Three electrons in a quartic double well, in one dimension

Three electrons (ħ = m = 1) move in the continuum on the whole line, in the potential v(x) = 0.05x⁴ − 0.4x². They have the softened Coulomb repulsion w(r) = 1/√(r² + 0.25). E is the lowest doublet, and E′ the lowest quartet.

Bounds, including those on v, orbital energies and Onsager's cost, are rounded outwards (lower ones down, upper ones up). Gaps come from the printed numbers.

Cutting the line at ±5 with Neumann conditions can only lower E, and v ≥ 21.250 outside. With one, two or three electrons out there, their repulsion dropped and the rest bounded as below, the energy is at least −0.167 + 21.250 = 21.083, −0.311 + 2 × 21.250 = 42.189 or 3 × 21.250 = 63.750. So a lower bound for |x| < 5 holds on the whole line, up to 21.083.

Inside the cuts, orbitals 1 to 5 have energies of at least −0.311, −0.174, 0.541, 1.200, 2.031. Dropping w gives E ≥ −2 × 0.311 − 0.174 = −0.796.

Onsager: w is positive definite, so the three electrons with countercharges 0.9, 0.7 and 0.9 at −2, 0 and 2 have energy ≥ 0, self-terms included. In place of their repulsion, v gains 0.9w(|x + 2|) + 0.7w(|x|) + 0.9w(|x − 2|), at a cost of ½(3 + 0.9² + 0.7² + 0.9²)w(0) + 1.26w(2) + 0.81w(4) ≤ 5.923. The new levels inside the cuts give E ≥ 2 × 1.638 + 1.768 − 5.923 = −0.879, worse than dropping w.

A preliminary trial state gives E ≤ 0.97. Bazley's inequality w ≥ P[P(w + c)⁻¹P]⁻¹P − c holds for any projection P and shift c > 0. If P keeps the orbital products with energy under the cutoff 0.97 + 3c, all others stay at or above 0.97, and a finite matrix gives the bound. Projected singly, the pairs in the orbitals (1,1,2), even or odd under exchange, would trade means for harmonic means:
pair | number | ⟨w⟩ | 1/⟨1/(w + 0.5)⟩ − 0.5
(1,1) even | 1 | 0.795 | 0.611
(1,2) odd | 1.5 | 0.769 − 0.421 ≈ 0.348 | 0.327
(1,2) even | 0.5 | 0.769 + 0.421 ≈ 1.190 | 1.031
First order is about −0.796 + 0.795 + 1.5 × 0.348 + 0.5 × 1.190 ≈ 1.116. The cutoff 2.47 keeps 28 doublets and gives 0.949. The best trial state's main configurations in the first eight orbitals have these uncertified weights.
orbitals | energy | in that matrix's lowest state | in the best trial state
(1,1,2) | −2 × 0.311 − 0.174 = −0.796 | 0.9191 | 0.9071
(1,2,3) | −0.311 − 0.174 + 0.541 = 0.056 | 0.0386 | 0.0407
(2,3,3) | −0.174 + 2 × 0.541 = 0.908 | 0.0153 | 0.0181
(1,1,4) | −2 × 0.311 + 1.200 = 0.578 | 0.0129 | 0.0136
(1,2,5) | −0.311 − 0.174 + 2.031 = 1.546 | 0.0061 | 0.0079
(1,3,4) | −0.311 + 0.541 + 1.200 = 1.430 | 0.0050 | 0.0065
(2,4,4) | −0.174 + 2 × 1.200 = 2.226 | 0.0015 | 0.0020
all others | – | 0.0015 | 0.0041

Rayleigh–Ritz with walls at ±5 gives upper bounds, and gaps are relative to w's effect, 1.76.
c | cutoff | Neumann states | lower | upper | gap | time
0.5 | 2.47 | 28 | 0.949 | 0.978 | 1.6% | 30 ms
1.5 | 5.47 | 81 | 0.9641 | 0.9704 | 0.36% | 30 ms
3 | 9.97 | 220 | 0.9675 | 0.9689 | 0.080% | 60 ms
7 | 21.97 | 955 | 0.96845 | 0.96858 | 0.0074% | 0.45 s
So 0.96845 ≤ E ≤ 0.96858. The trial state has ⟨Σw⟩ ≈ 1.62 and largest natural occupations 1.908, 0.995, 0.084, 0.010.

The same method encloses the other state.
state | bound without w (inside the cuts) | main orbitals and weight | lower | upper | minus E
lowest quartet | 0.056 | (1,2,3), 97% | 1.413659 | 1.413677 | [0.445079, 0.445227]

Other repulsions give:
w | E | E′ − E
0.1/√(r² + 0.25) | [−0.60477, −0.60474] | [0.80265, 0.80269]
0.25/√(r² + 0.25) | [−0.32643, −0.32635] | [0.73233, 0.73243]
0.5/√(r² + 0.25) | [0.12255, 0.12273] | [0.62492, 0.62514]
1.5/√(r² + 0.25) | [1.74931, 1.74966] | [0.30953, 0.30997]